Bottom of the lowest band, from local energies, in a simple cubic lattice with space group P2₁3

A particle in the infinite continuum has H = −∇² + V, where

V = −0.3 C₁ − C₂ + 0.3 C₃
C₁ = sin(x + y) + sin(x − y) + cyclic
C₂ = sin x sin y sin z
C₃ = cos 2x + cos 2y + cos 2z

Lengths are in units of a/2π and energies of (2πħ/a)²/2m, for a cube of side a. Reciprocal vectors G = (h, j, l) have integer entries, and |G|² = h² + j² + l². Bound the least energy E₀, which is measured from V's mean. “+ cyclic” adds the two images, under x → y → z → x, of all the terms before it in its sum.

Bounds and percentage ranges are rounded outwards (lower limits down, upper ones up). Percentages come from the printed numbers.

Term by term V ≥ −(0.3×6 + 1×1 + 0.3×3) = −3.7, and subdividing the cell proves V ≥ v = −2.14. To improve on E₀ ≥ −2.14, write H = (∇ + ∇S)†·(∇ + ∇S) + ε, with S real and periodic. Here ε = V + ∇²S − |∇S|² is the local energy of exp(−S). The first term is nonnegative and annihilates exp(−S), so min ε ≤ E₀ ≤ max ε (Barta).

Build S from C₁, C₂ and C₃. Each symmetrized wave C below has −∇²C = tC, so its coefficient in ∇Cᵢ·∇Cⱼ is that in CᵢCⱼ times (tᵢ + tⱼ − t)/2.

wave | t | size at most
C₁ | 2 | 6
C₂ | 3 | 1
C₃ | 4 | 3
C₄ = cos(2x + y) − cos(2x − y) + cyclic | 5 | 6
C₅ = sin 2x cos y sin z + cyclic | 6 | 3
C₆ = cos 2x sin y cos z + cyclic | 6 | 3
C₇ = cos(2x + 2y) + cos(2x − 2y) + cyclic | 8 | 6
C₈ = cos 2x sin 2y sin z + cyclic | 9 | 3
C₉ = sin(3x + y) + sin(3x − y) + cyclic | 10 | 6
C₁₀ = sin(3x + z) − sin(3x − z) + cyclic | 10 | 6
C₁₁ = sin 3x sin y sin z + cyclic | 11 | 3
C₁₂ = cos 2x cos 2y cos 2z | 12 | 1
C₁₃ = cos 4x + cos 4y + cos 4z | 16 | 3

C₁² = 3 + 4 C₅ − (1/2) C₇, so |∇C₁|² = 6 − 4 C₅ + C₇
C₁C₂ = −(1/4) C₄ − (1/2) C₈, so ∇C₁·∇C₂ = C₈
C₁C₃ = 2 C₆ + (1/2) C₉ + (1/2) C₁₀, so ∇C₁·∇C₃ = −C₉ − C₁₀
C₂² = 1/8 − (1/8) C₃ + (1/16) C₇ − (1/8) C₁₂, so |∇C₂|² = 3/8 − (1/8) C₃ − (1/16) C₇ + (3/8) C₁₂
C₂C₃ = −(3/2) C₂ + (1/2) C₁₁, so ∇C₂·∇C₃ = −3 C₂ − C₁₁
C₃² = 3/2 + C₇ + (1/2) C₁₃, so |∇C₃|² = 6 − 2 C₁₃

For S = s₁C₁ + s₂C₂ + s₃C₃, ε has mean −6 s₁² − 0.375 s₂² − 6 s₃², and its terms include C₁ times −0.3 − 2 s₁, C₂ times −1 − 3 s₂ + 6 s₂s₃ and C₃ times 0.3 − 4 s₃ + 0.125 s₂².

The coefficients −0.15, −1/3 and 0.075 would make ∇²S cancel V. Tuned for a term-by-term estimate, S = −0.15 C₁ − 0.39 C₂ + 0.079 C₃ gives
ε = −0.2294835 − 0.01486 C₂ + 0.0030125 C₃ + 0.09 C₅ − 0.01299375 C₇ − 0.117 C₈ − 0.0237 C₉ − 0.0237 C₁₀ − 0.06162 C₁₁ − 0.0570375 C₁₂ + 0.012482 C₁₃.
The waves add up to at most 1.2867 in size, so E₀ ≥ −1.517.

Tuned for the true minimum, S = −0.12 C₁ − 0.35 C₂ + 0.064 C₃ gives
ε = −0.1569135 − 0.06 C₁ − 0.0844 C₂ + 0.0593125 C₃ + 0.0576 C₅ − 0.00674375 C₇ − 0.084 C₈ − 0.01536 C₉ − 0.01536 C₁₀ − 0.0448 C₁₁ − 0.0459375 C₁₂ + 0.008192 C₁₃.
Subdivision proves −0.420 ≤ ε ≤ 0.23 everywhere.

Since min ε is concave in S, it can be maximized numerically, and then proved by subdivision. The listed waves join S in order of their terms' sizes in the last ε above. The shortfall is measured from the upper end of −0.2178 ≤ E₀ ≤ −0.2177, which Ritz's method and a Schur complement give in 580 fully symmetric functions (the ground state is positive, so it has that symmetry).

waves in S | rounded coefficients of C₁, C₂, C₃ | E₀ ≥ | relative shortfall | time
C₁, C₂ and C₃ | −0.11, −0.35, 0.065 | −0.415 | 91% | 0.2 s
+ C₅, C₈ | −0.13, −0.34, 0.069 | −0.356 | 64% | 0.4 s
+ C₉, C₁₀, C₁₁ | −0.14, −0.37, 0.074 | −0.271 | 24% | 4.6 s
+ C₄, C₆, C₇, C₁₂, C₁₃ | −0.14, −0.38, 0.076 | −0.249 | 14% | 0.7 s
+ 13 more from the previous row's ε | −0.14, −0.38, 0.077 | −0.235 | 7.9% | 1.1 s

Add one wave to C₁, C₂ and C₃ and optimize again, for six of the ten others. C₅ with a rounded coefficient of 0.0041 gives E₀ ≥ −0.403 (removing 6.1% of the shortfall), C₈ with −0.010 gives −0.377 (19%), C₉ with −0.0020 gives −0.401 (7.1%) and C₁₁ with −0.0041 gives −0.397 (9.1%). C₁₀ and C₁₂ each remove little or nothing.

Second-order perturbation theory gives −0.3²×3/2 − 1²×(1/8)/3 − 0.3²×(3/2)/4 ≈ −0.21042, which is provably too high, by 3.3% to 3.4% of |E₀|.